Casimir bounds for V₅Cr₃ as a triangulated polyhedron with 8 vertices

Sites 1, 6, 7 are Cr³⁺ (s = 3/2); sites 2, 3, 4, 5, 8 are V⁴⁺ (s = 1/2). H = Σ J Sᵢ·Sⱼ over 18 bonds (model values, cm⁻¹):
J = 120 on 2–3, 2–5, 3–8, 5–8
J = 100 on 2–4, 3–4, 4–5, 4–8
J = 30 on 1–2, 1–3, 2–7, 3–7, 5–6, 5–7, 6–8, 7–8
J = 12 on 1–7, 6–7
Bound E₀, the lowest of its 2048 energies, by splitting H into solvable pieces.

Bounds are rounded outwards (lower ones down, upper ones up). Gaps, the slack and its shares come from the printed numbers.

If H is a sum of pieces, E₀ is at least the sum of their lowest eigenvalues. S(A) sums the spins on the sites A, so S(A)² = Σ s(s+1) + 2Σ Sᵢ·Sⱼ. Two such spins of sizes a and b, coupled to c (written a ⊗ b → c), have S(A)·S(B) = [c(c+1) − a(a+1) − b(b+1)]/2. Images are under the 4 symmetries generated by (2 3)(5 8) and (1 6)(2 5)(3 8).

Minimizing each bond, E₀ ≥ −8×30×(1/2)×(3/2 + 1) − 2×12×(3/2)×(3/2 + 1) − 4×120×(1/2)×(1/2 + 1) − 4×100×(1/2)×(1/2 + 1) = −1050. That would need S₇·S(1,2,3,5,6,8) = −2×3.75 − 4×1.25 = −12.5, below its minimum −9.

A star is a site with some of its neighbours. A linear program shares the couplings among stars:
  30 S₂·S(1,3,4,5,7) ≥ −30×(1/2)×(9/2 + 1) = −82.5; likewise S₃·S(1,2,4,7,8), S₅·S(2,4,6,7,8) and S₈·S(3…7)
  40 S₄·S(2,3,5,8) ≥ −40×(1/2)×(2 + 1) = −60
  30 S₂·S(3,4,5) ≥ −30×(1/2)×(3/2 + 1) = −37.5; likewise S₃·S(2,4,8), S₅·S(2,4,8) and S₈·S(3,4,5)
  12 S₇·S(1,6) ≥ −12×(3/2)×(3 + 1) = −72
Pairs in several pieces get their full J: 4×30 = 120 on 2–3, 2–5; 40 + 2×30 = 100 on 2–4 (and pairs equivalent by symmetry). So E₀ ≥ −4×82.5 − 60 − 4×37.5 − 72 = −612. No weights do better: ⟨Sᵢ·Sⱼ⟩ = −0.75 on 1–2, 1–3, 2–7, 3–7, 5–6, 5–7, 6–8, 7–8; −3 on 1–7, 6–7; −0.625 on 2–3, 5–8; −0.375 on 2–4, 3–4, 4–5, 4–8; −0.25 on 2–5, 3–8 obeys all such inequalities at this energy. But it makes S(1,2,3,7)² = 9 + 2×(−4×0.75 − 3 − 0.625) = −4.25, below its minimum 0.

Adding triangles and tetrahedra:
  18 S₂·S(1,3,5,7) ≥ −18×(1/2)×(4 + 1) = −45; likewise S₃·S(1,2,7,8), S₅·S(2,6,7,8) and S₈·S(3,5,6,7)
  6 S(1,2,3,7)² ≥ 0; likewise S(5,6,7,8)²
  14 S₂·S(3,5) ≥ −14×(1/2)×(1 + 1) = −14; likewise S₃·S(2,8), S₅·S(2,8) and S₈·S(3,5)
  22 S(2,3,4)² ≥ 22×(1/2)×(3/2) = 16.5; likewise S(4,5,8)²
  28 S(2,4,5)² ≥ 28×(1/2)×(3/2) = 21; likewise S(3,4,8)²
Pairs in several pieces get their full J: 18 + 12 = 30 on 1–2, 2–7; 44 + 2×18 + 2×14 + 12 = 120 on 2–3; 56 + 44 = 100 on 2–4; 56 + 2×18 + 2×14 = 120 on 2–5 (and pairs equivalent by symmetry). Subtract the squares' s(s+1) terms, 324×0.75 + 24×3.75 = 333. So E₀ ≥ −4×45 − 4×14 + 2×16.5 + 2×21 − 333 = −494. Bicliques such as S(2,8)·S(3,4,5,7) gain nothing.

S(A)², S(B)² and S(A)·S(B) commute, so mixed pieces are solvable too, bonded or not:
  (408/29) S₂·S(1,3,4,5,7) + (204/145) S(1,3,4,5,7)² is least at 1/2 ⊗ 5/2 → 2: (408/29)×(−7/4) + (204/145)×(35/4) = −357/29 [4 images]
  −(768/145) S(1,7)·S(4,5,8) + (96/145) S(1,7)² + (704/145) S(4,5,8)² is least at 3 ⊗ 3/2 → 9/2: −(768/145)×(9/2) + (96/145)×12 + (704/145)×(15/4) = 336/145 [2 images]
  (1542/145) S₂·S(1,3,5,7) + (36/29) S(1,3,5,7)² is least at 1/2 ⊗ 2 → 3/2: (1542/145)×(−3/2) + (36/29)×6 = −1233/145 [4 images]
  (4414/145) S(2,3,4,5,8)² ≥ (4414/145)×(1/2)×(3/2) = 6621/290
  (704/145) S(2,4,5)² ≥ (704/145)×(1/2)×(3/2) = 528/145; likewise S(3,4,8)²
  −(48/145) S₄·S(1,7) + (6/145) S(1,7)² is least at 1/2 ⊗ 2 → 5/2: −(48/145)×1 + (6/145)×6 = −12/145 [2 images]
  −(10364/145) S₂·S₈ ≥ −(10364/145)×(1/2)×(1/2) = −2591/145; likewise S₃·S₅
Pairs in several pieces get their full J: 408/29 + 1542/145 + 408/145 + 72/29 = 30 on 1–2; 2×408/145 − 48/145 − 768/145 = 0 on 1–4; 408/145 + 72/29 − 768/145 = 0 on 1–5; 2×408/145 + 2×72/29 + 192/145 + 12/145 = 12 on 1–7; 8828/145 + 2×408/29 + 2×1542/145 + 1408/145 = 120 on 2–3, 2–5; 8828/145 + 408/29 + 2×1408/145 + 2×408/145 = 100 on 2–4; 408/29 + 1542/145 + 2×408/145 + 2×72/29 − 768/145 = 30 on 2–7; 8828/145 + 2×408/145 + 2×72/29 − 10364/145 = 0 on 2–8; 4×408/145 − 2×48/145 − 2×768/145 = 0 on 4–7 (and pairs equivalent by symmetry). Subtract the squares' s(s+1) terms, (34406/145)×(3/4) + 24×(15/4) = 77709/290. So E₀ ≥ −4×357/29 + 2×336/145 − 4×1233/145 + 6621/290 + 2×528/145 − 2×12/145 − 2×2591/145 − 77709/290 = −51094/145.

Any state's mean energy bounds E₀ from above. A collinear state with 3, 5, 7 down frustrates 1–2, 2–4, 3–7, 4–8, 5–7, 6–8 and gives −4×30 − 2×27 − 2×25 − 4×22.5 + 4×22.5 + 2×25 = −174. In a coupled state Sᵢ acts as gᵢS(A) (projection theorem), with g = 1 at first. Joining A to B adds the energy K times the product S(A)·S(B), where K = Σ J gᵢgⱼ over the bonds between them:
  Align S(1,6) to 3: g = 1/2.
  Align S(2,8) to 1: g = 1/2.
  Align S(3,5) to 1: g = 1/2.
  Align S(4,7) to 2: g = 1/4 for s = 1/2 and 3/4 for s = 3/2.
  S(2,8) with S(3,5), 1 ⊗ 1 → 0: product (0 − 2 − 2)/2 = −2, K = 4×120×(1/2)×(1/2) = 120, energy −240.
  S(1,6) with S(4,7), 3 ⊗ 2 → 1: product (2 − 12 − 6)/2 = −8, K = 2×12×(1/2)×(3/4) = 9, energy −72.
So E₀ ≤ −240 − 72 = −312, with S = 1 carried by S(1,4,6,7).

method | certified E₀ | relative gap to −316.78
18 bonds | ≥ −1050.00 | 231%
+ 180 stars | ≥ −612.00 | 93%
+ 16 triangles and tetrahedra | ≥ −494.00 | 56%
+ 48 bicliques | ≥ −494.00 | 56%
17 pieces as above | ≥ −352.38 | 11%
best mixed pieces found (0.1 s) | ≥ −352.30 | 11%
SDP, ⟨O†O⟩ ≥ 0 for O linear in the spins (11 moments, <0.1 s) | ≥ −495.46 | 56%
SDP, O quadratic (97 moments, 0.1 s) | ≥ −333.26 | 5.2%
collinear | ≤ −174.00 | 45%
coupled | ≤ −312.00 | 1.5%
diagonalization (blocks ≤ 91, <0.1 s) | −316.79 to −316.78 | 0

Uncertified ⟨Sᵢ·Sⱼ⟩, averaged over images, in the ground state (coupled state in brackets): −0.07 (0.00) on 1–2, −2.07 (−3.00) on 1–7, −0.25 (−0.50) on 2–3, −0.24 (0.00) on 2–4, −0.24 (−0.50) on 2–5, −0.36 (0.00) on 2–7. The last split's slack, −316.78 + 352.38 = 35.6, divides among its pieces by how far their means in that state (from unrounded correlations) exceed their minima:
piece | mean | minimum | share with images
(1542/145) S₂·S(1,3,5,7) + (36/29) S(1,3,5,7)² | −5.05 | −1233/145 | 39%
−(768/145) S(1,7)·S(4,5,8) + (96/145) S(1,7)² + (704/145) S(4,5,8)² | 7.06 | 336/145 | 27%
(408/29) S₂·S(1,3,4,5,7) + (204/145) S(1,3,4,5,7)² | −10.0 | −357/29 | 26%
(4414/145) S(2,3,4,5,8)² | 24.3 | 6621/290 | 4%
−(10364/145) S₂·S₈ | −17.30 | −2591/145 | 3%
(704/145) S(2,4,5)² | 3.83 | 528/145 | 1%
−(48/145) S₄·S(1,7) + (6/145) S(1,7)² | −0.02 | −12/145 | <0.5%

Diagonalization finds S = 2 for the ground state, not the coupled state's 1. It puts other total spins, led by 1, above −315.34, so at least 1.44 cm⁻¹ higher.